Quantum free energy of three oscillators with biquadratic couplings at T = 1/2

With ħ and Boltzmann's constant 1, H = (p_x² + p_y² + p_z²)/2 + V on the whole of space, and V = (1/2)x² + y² + 2z² + (1/4)x²y² + (1/4)y²z² + (1/4)x²z². Bound F = −T ln Z, where Z = tr e^(−H/T).

Bounds are rounded outwards (lower ones down, upper ones up), and the gaps between them come from the printed numbers.

Take a Gaussian state centred at 0 with covariances [1/2, 0, 0; 0, 3/8, 0; 0, 0, 1/4] in position and [8/11, 0, 0; 0, 9/11, 0; 0, 0, 12/11] in momentum. By Wick, ⟨x²y²⟩ = 3/16, ⟨x²z²⟩ = 1/8, ⟨y²z²⟩ = 3/32, ⟨x²⟩ = 1/2, ⟨y²⟩ = 3/8 and ⟨z²⟩ = 1/4, so ⟨H⟩ = 29/22 + 3/64 + 1/32 + 3/128 + 1/4 + 3/8 + 1/2 = 3583/1408. The covariances' product has eigenvalues (n + ½)² = 3/11, 27/88, 4/11, and those Bose occupations give the entropy S = Σ[(n + 1)ln(n + 1) − n ln n] ≈ 0.6622. Any state has ⟨H⟩ − TS ≥ F (Gibbs–Bogoliubov), so F ≤ 2.2137.

Oscillator states |n,m,l⟩ of frequencies 5/4, 3/2 and 2 have ⟨H⟩ = (2/15)nm + (1/10)nl + (1/12)ml + (137/120)n + (61/40)m + (251/120)l + 23/10, whose lowest values are 2.300, 3.442, 3.825, 4.392, 4.583, 5.100, 5.350. By Peierls's inequality their Boltzmann factors sum to at most Z, so all those with n, m, l ≤ 9 together give F ≤ 2.2152.

From below, V = (1/2)x² + y² + 2z² + P with P = (1/4)(xy)² + (1/4)(yz)² + (1/4)(xz)² ≥ 0. Dropping P lowers every level, and leaves a harmonic well with floor 0 and ω² = 1, 2, 4. The floor plus Σ T ln(2 sinh(ω/2T)), about 0.42729 + 0.67664 + 0.99076, gives F ≥ 2.0946.

Now keep P, and let Π project on the harmonic well's states of few quanta. The levels of ΠHΠ bound F from above. Replacing P by the smaller PΠ(ΠPΠ)⁻¹ΠP (Bazley–Fox) bounds it from below, and changes only finitely many harmonic levels, so the rest sum exactly. Gaps are relative to the estimated mean energy above V's minimum, Δ ≈ 2.53.
quanta | states | F ≥ | F ≤ | gap/Δ | time
1 | 4 | 2.197 | 2.231 | 1.3% | <0.01 s
2 | 10 | 2.204 | 2.216 | 0.47% | 0.01 s
3 | 20 | 2.2070 | 2.2106 | 0.14% | 0.02 s
4 | 35 | 2.20756 | 2.20844 | 0.035% | 0.02 s
6 | 84 | 2.207720 | 2.207812 | 0.0036% | 0.06 s
8 | 165 | 2.2077340 | 2.2077414 | 0.00029% | 0.2 s
11 | 364 | 2.2077352 | 2.2077355 | 1.2×10⁻⁵% | 0.9 s
With 10 states the first levels lie in [2.294, 2.296], [3.41, 3.46], [3.80, 3.86], [4.37, 4.42], [4.51, 4.60], [5.03, 5.18], [5.31, 5.41].

These are the bounds on F over a range of temperatures, with each simple method's parameters chosen anew.
T | harmonic: F ≥ | 364 states | Gaussian: F ≤ | Peierls: F ≤
1 | 1.324 | [1.543, 1.544] | 1.565 | 1.560
1/2 | 2.094 | [2.207, 2.208] | 2.214 | 2.216
1/4 | 2.201 | [2.291, 2.292] | 2.297 | 2.296
1/8 | 2.207 | [2.294, 2.295] | 2.299 | 2.298